Power iteration with two-sided bounds for atoms coupled to cavities on a graph of five sites and seven bonds

The bonds ⟨ij⟩ are 1–2, 1–3, 2–3, 2–4, 2–5, 3–4, 3–5. N bosonic excitations hop by −Σ t(bᵢ†bⱼ + bⱼ†bᵢ). On sites 1, 4 and 5 a two-level atom holds at most one, at energy δ, and elsewhere a cavity holds any number, at energy 0. Enclose the lowest eigenvalue E₀ for
  (a) N = 2; t = 1; δ = 0
  (b) N = 2; t = 3; δ = 4
  (c) N = 2; t = 3 on 2–3 and 1 elsewhere; δ = −3
  (d) N = 2; t = 1; δ = 2

Bounds are rounded outwards (lower ones down, upper ones up). Percentages come from the rounded numbers as printed.

(a) Use the symmetric wavefunction ψ of the N positions, labelled by the sites' occupations. A hop from a site with n bosons then carries a factor n. No off-diagonal element is positive, so by Perron–Frobenius some ground state is nonnegative and has every symmetry. Up to the site permutations (1 4 5), (1 4) and (2 3), the amplitudes (with their weights) are ψ₁ on 11000 (12), ψ₂ on 10010 (6), ψ₃ on 02000 (2), ψ₄ on 01100 (2). The weight w counts the configurations that share an amplitude, times N!/Π nᵢ!. H is symmetric for the squared norm Σ wψ², and ⟨H⟩ = Σ wψ(Hψ)/Σ wψ². On the amplitudes, H acts as
  (Hψ)₁ = −ψ₁ − 2ψ₂ − ψ₃ − ψ₄
  (Hψ)₂ = −4ψ₁
  (Hψ)₃ = −6ψ₁ − 2ψ₄
  (Hψ)₄ = −6ψ₁ − 2ψ₃

For any positive ψ, E₀ lies between the least and the greatest ratio Hψ/ψ (Collatz–Wielandt), taken entry by entry. A well-chosen constant minus H amplifies the ground state. Apply 1 − H repeatedly, removing common factors. Each row gives valid bounds, rounded outwards, with the first entry that sets each, and the best are kept:
ψ | Hψ | least ratio | greatest ratio
(1, 1, 1, 1) | (−5, −4, −8, −8) | −8.0000 (ψ₃) | −4.0000 (ψ₂)
(6, 5, 9, 9) | (−34, −24, −54, −54) | −6.0000 (ψ₃) | −4.8000 (ψ₂)
(40, 29, 63, 63) | (−224, −160, −366, −366) | −5.8096 (ψ₃) | −5.5172 (ψ₂)
(88, 63, 143, 143) | (−500, −352, −814, −814) | −5.6924 (ψ₃) | −5.5873 (ψ₂)
(588, 415, 957, 957) | (−3332, −2352, −5442, −5442) | −5.6866 (ψ₃) | −5.6666 (ψ₁)
The last ψ has ⟨H⟩ = −50199048/8845674 ≤ −5.6749.

Hence −5.6866 ≤ E₀ ≤ −5.6749, a gap of 0.21% of the trial energy's depth below the best unsymmetrized configuration (at 0). Numerically (uncertified) E₀ ≈ −5.6750, so the lower bound has over 99% of the slack.

(b) Now
  (Hψ)₁ = ψ₁ − 6ψ₂ − 3ψ₃ − 3ψ₄
  (Hψ)₂ = −12ψ₁ + 8ψ₂
  (Hψ)₃ = −18ψ₁ − 6ψ₄
  (Hψ)₄ = −18ψ₁ − 6ψ₃

Apply 7 − H repeatedly:
ψ | Hψ | least ratio | greatest ratio
(1, 1, 1, 1) | (−11, −4, −24, −24) | −24.0000 (ψ₃) | −4.0000 (ψ₂)
(18, 11, 31, 31) | (−234, −128, −510, −510) | −16.4517 (ψ₃) | −11.6363 (ψ₂)
(360, 205, 727, 727) | (−5232, −2680, −10842, −10842) | −14.9134 (ψ₃) | −13.0731 (ψ₂)
The last ψ has ⟨H⟩ = −57427176/3921466 ≤ −14.6443.

Hence −14.9134 ≤ E₀ ≤ −14.6443, a gap of 1.8% of the trial energy's depth below the best unsymmetrized configuration (at 0). Numerically E₀ ≈ −14.6556, so the lower bound has 96% of the slack.

(c) Now
  (Hψ)₁ = −6ψ₁ − 2ψ₂ − ψ₃ − ψ₄
  (Hψ)₂ = −4ψ₁ − 6ψ₂
  (Hψ)₃ = −6ψ₁ − 6ψ₄
  (Hψ)₄ = −6ψ₁ − 6ψ₃

Apply −4 − H repeatedly:
ψ | Hψ | least ratio | greatest ratio
(1, 1, 1, 1) | (−10, −10, −12, −12) | −12.0000 (ψ₃) | −10.0000 (ψ₁)
(3, 3, 4, 4) | (−32, −30, −42, −42) | −10.6667 (ψ₁) | −10.0000 (ψ₂)
(10, 9, 13, 13) | (−104, −94, −138, −138) | −10.6154 (ψ₃) | −10.4000 (ψ₁)
(32, 29, 43, 43) | (−336, −302, −450, −450) | −10.5000 (ψ₁) | −10.4137 (ψ₂)
(104, 93, 139, 139) | (−1088, −974, −1458, −1458) | −10.4893 (ψ₃) | −10.4615 (ψ₁)
The last ψ has ⟨H⟩ = (−1357824 − 543492 − 405324 − 405324)/(129792 + 51894 + 38642 + 38642) ≤ −10.4721.

Hence −10.4893 ≤ E₀ ≤ −10.4721, a gap of 0.38% of the trial energy's depth below the best unsymmetrized configuration (at −6). Numerically E₀ ≈ −10.47214, so the lower bound has over 99% of the slack.

(d) Now
  (Hψ)₁ = ψ₁ − 2ψ₂ − ψ₃ − ψ₄
  (Hψ)₂ = −4ψ₁ + 4ψ₂
  (Hψ)₃ = −6ψ₁ − 2ψ₄
  (Hψ)₄ = −6ψ₁ − 2ψ₃

Apply 4 − H repeatedly:
ψ | Hψ | least ratio | greatest ratio
(1, 1, 1, 1) | (−3, 0, −8, −8) | −8.0000 (ψ₃) | 0.0000 (ψ₂)
(7, 4, 12, 12) | (−25, −12, −66, −66) | −5.5000 (ψ₃) | −3.0000 (ψ₂)
(53, 28, 114, 114) | (−231, −100, −546, −546) | −4.7895 (ψ₃) | −3.5714 (ψ₂)
The last ψ has ⟨H⟩ = (−146916 − 16800 − 124488 − 124488)/(33708 + 4704 + 25992 + 25992) ≤ −4.5653.

Hence −4.7895 ≤ E₀ ≤ −4.5653, a gap of 4.9% of the trial energy's depth below the best unsymmetrized configuration (at 0). Numerically E₀ ≈ −4.5812, so the lower bound has 93% of the slack.